Solvable potentials from below for a well between two plateaus

(a) A particle on the line has H = −d²/dx² + V with V = 4 tanh⁴x + (1/2) tanh²x + (1/4) tanh x (ħ²/2m = 1). E₀ < E₁ < … are its levels. Bound the first levels from below, each by its own solvable potential, and enclose the spacing E₁ − E₀.
(b) As in (a), with V = 4 tanh⁴x + 9 tanh²x + (1/4) tanh x.

Bounds are rounded outwards (lower ones down, upper ones up). Percentages and bounds on E₁ − E₀ come from the rounded numbers as printed.

(a) Put t = tanh x ∈ (−1, 1), so that t′ = 1 − t² and V = 4t⁴ + t²/2 + t/4, which tends to 17/4 on the left and 19/4 on the right.

By the min–max principle, V ≥ V₀ + C everywhere puts each level at least C above the matching level of V₀. The best V₀ can differ for each n.

Level n = 0. The Rosen–Morse potential V₀ = 28t²/9 + 2t/9 has levels eₙ = 28/9 − (4/3 − n)² − (1/81)/(4/3 − n)² while 4/3 − n > 1/3, and a continuum from 26/9. Since
  V − V₀ + 9/20 = 4t⁴ − 47t²/18 + t/36 + 9/20 = 4(t² − 1/3)² + (1/18)(t + 1/4)² + 1/480 ≥ 0
min–max gives E₀ ≥ 191/144 − 9/20 = 631/720.

Level n = 1. The Rosen–Morse potential V₀ = 6t² + t/4 has levels eₙ = 6 − (2 − n)² − (1/64)/(2 − n)² while 2 − n > √2/4, and a continuum from 23/4. Since
  V − V₀ + 121/64 = 4t⁴ − 11t²/2 + 121/64 = 4(t² − 11/16)² ≥ 0
min–max gives E₁ ≥ 319/64 − 121/64 = 99/32.

Upper bounds. The eigenvalues of H on any two-dimensional subspace, its Ritz values, lie above E₀ and E₁ in turn. Take φ = e^(−x/8) sech x and the orthogonal χ = (t + 1/8)φ. Matrix elements are taken as (g, Hh) = ∫(g′h′ + Vgh). Averaging over the normalized φ², (n + 2)⟨tⁿ⁺¹⟩ = n⟨tⁿ⁻¹⟩ − (1/4)⟨tⁿ⟩, so ⟨t⟩ = −1/8, ⟨t²⟩ = 11/32, ⟨t³⟩ = −43/512, ⟨t⁴⟩ = 431/2048, ⟨t⁵⟩ = −1061/16384 and ⟨t⁶⟩ = 10003/65536. Then
  (φ, Hφ) = ⟨4t⁴ + 3t²/2 + t/2 + 1/64⟩ = 431/512 + 33/64 − 1/16 + 1/64 = 671/512
  (φ, Hχ) = ⟨4t⁵ + t⁴/2 + 5t³/2 + 13t²/16 − 59t/64 − 63/512⟩ = −1061/4096 + 431/4096 − 215/1024 + 143/512 + 59/512 − 63/512 = −189/2048
  (χ, Hχ) = ⟨4t⁶ + t⁵ + 73t⁴/16 + 11t³/8 − 487t²/128 − 125t/256 + 3969/4096⟩ = 10003/16384 − 1061/16384 + 31463/32768 − 473/4096 − 5357/4096 + 125/2048 + 3969/4096 = 36459/32768
  ‖χ‖² = ⟨t² + t/4 + 1/64⟩ = 11/32 − 1/32 + 1/64 = 21/64
The Ritz values solve (E − 671/512)(E − 12153/3584) = 1701/65536, so E₀ ≤ 8425/3584 − √((233/224)² + 1701/65536) < 1.30 and E₁ ≤ 8425/3584 + √((233/224)² + 1701/65536) < 3.41.

So 0.87 ≤ E₀ ≤ 1.30 and 3.09 ≤ E₁ ≤ 3.41, which gives 1.79 ≤ E₁ − E₀ ≤ 2.54. Numerically (not certified) the levels are 1.174 and 3.387, so the lower bounds 0.87 and 3.09 miss by 14% and 13% of the first spacing.

(b) Put t = tanh x ∈ (−1, 1), so that t′ = 1 − t² and V = 4t⁴ + 9t² + t/4, which tends to 51/4 on the left and 53/4 on the right.

Level n = 0. The Rosen–Morse potential V₀ = 165t²/16 + 11t/40 has levels eₙ = 165/16 − (11/4 − n)² − (121/6400)/(11/4 − n)² while 11/4 − n > √55/20, and a continuum from 803/80. Since
  V − V₀ + 3/25 = 4t⁴ − 21t²/16 − t/40 + 3/25 = 4(t² − 1/6)² + (1/48)(t − 3/5)² + 1/720 ≥ 0
min–max gives E₀ ≥ 1099/400 − 3/25 = 1051/400.

Level n = 1. The Rosen–Morse potential V₀ = 12t² + t/4 has levels eₙ = 12 − (3 − n)² − (1/64)/(3 − n)² while 3 − n > √2/4, and a continuum from 47/4. Since
  V − V₀ + 9/16 = 4t⁴ − 3t² + 9/16 = 4(t² − 3/8)² ≥ 0
min–max gives E₁ ≥ 2047/256 − 9/16 = 1903/256.

Level n = 2. The Rosen–Morse potential V₀ = 130t²/9 + 2t/9 has levels eₙ = 130/9 − (10/3 − n)² − (1/81)/(10/3 − n)² while 10/3 − n > 1/3, and a continuum from 128/9. Since
  V − V₀ + 23/12 = 4t⁴ − 49t²/9 + t/36 + 23/12 = 4(t² − 2/3)² + (t + 1)(5/36 − t/9) ≥ 0
min–max gives E₂ ≥ 1823/144 − 23/12 = 1547/144.

Upper bounds. Take φ = (sech x)^(13/6) and the orthogonal χ = tφ. Averaging over the normalized φ², (n + 13/3)⟨tⁿ⁺¹⟩ = n⟨tⁿ⁻¹⟩, so ⟨t⟩ = 0, ⟨t²⟩ = 3/16, ⟨t³⟩ = 0, ⟨t⁴⟩ = 27/352, ⟨t⁵⟩ = 0 and ⟨t⁶⟩ = 405/9856. Then
  (φ, Hφ) = ⟨4t⁴ + 493t²/36 + t/4⟩ = 27/88 + 493/192 = 6071/2112
  (φ, Hχ) = ⟨4t⁵ + 571t³/36 + t²/4 − 13t/6⟩ = 3/64
  (χ, Hχ) = ⟨4t⁶ + 685t⁴/36 + t³/4 − 19t²/3 + 1⟩ = 405/2464 + 2055/1408 − 19/16 + 1 = 1287/896
  ‖χ‖² = ⟨t²⟩ = 3/16
The Ritz values solve (E − 6071/2112)(E − 429/56) = 3/256, so E₀ ≤ 155753/29568 − √((70759/29568)² + 3/256) < 2.88 and E₁ ≤ 155753/29568 + √((70759/29568)² + 3/256) < 7.67.

So 2.62 ≤ E₀ ≤ 2.88 and 7.43 ≤ E₁ ≤ 7.67, which gives 4.55 ≤ E₁ − E₀ ≤ 5.05. Numerically (not certified) the levels are 2.758, 7.654 and 11.105, so the lower bounds 2.62, 7.43 and 10.74 miss by 2.8%, 4.6% and 7.5% of the first spacing.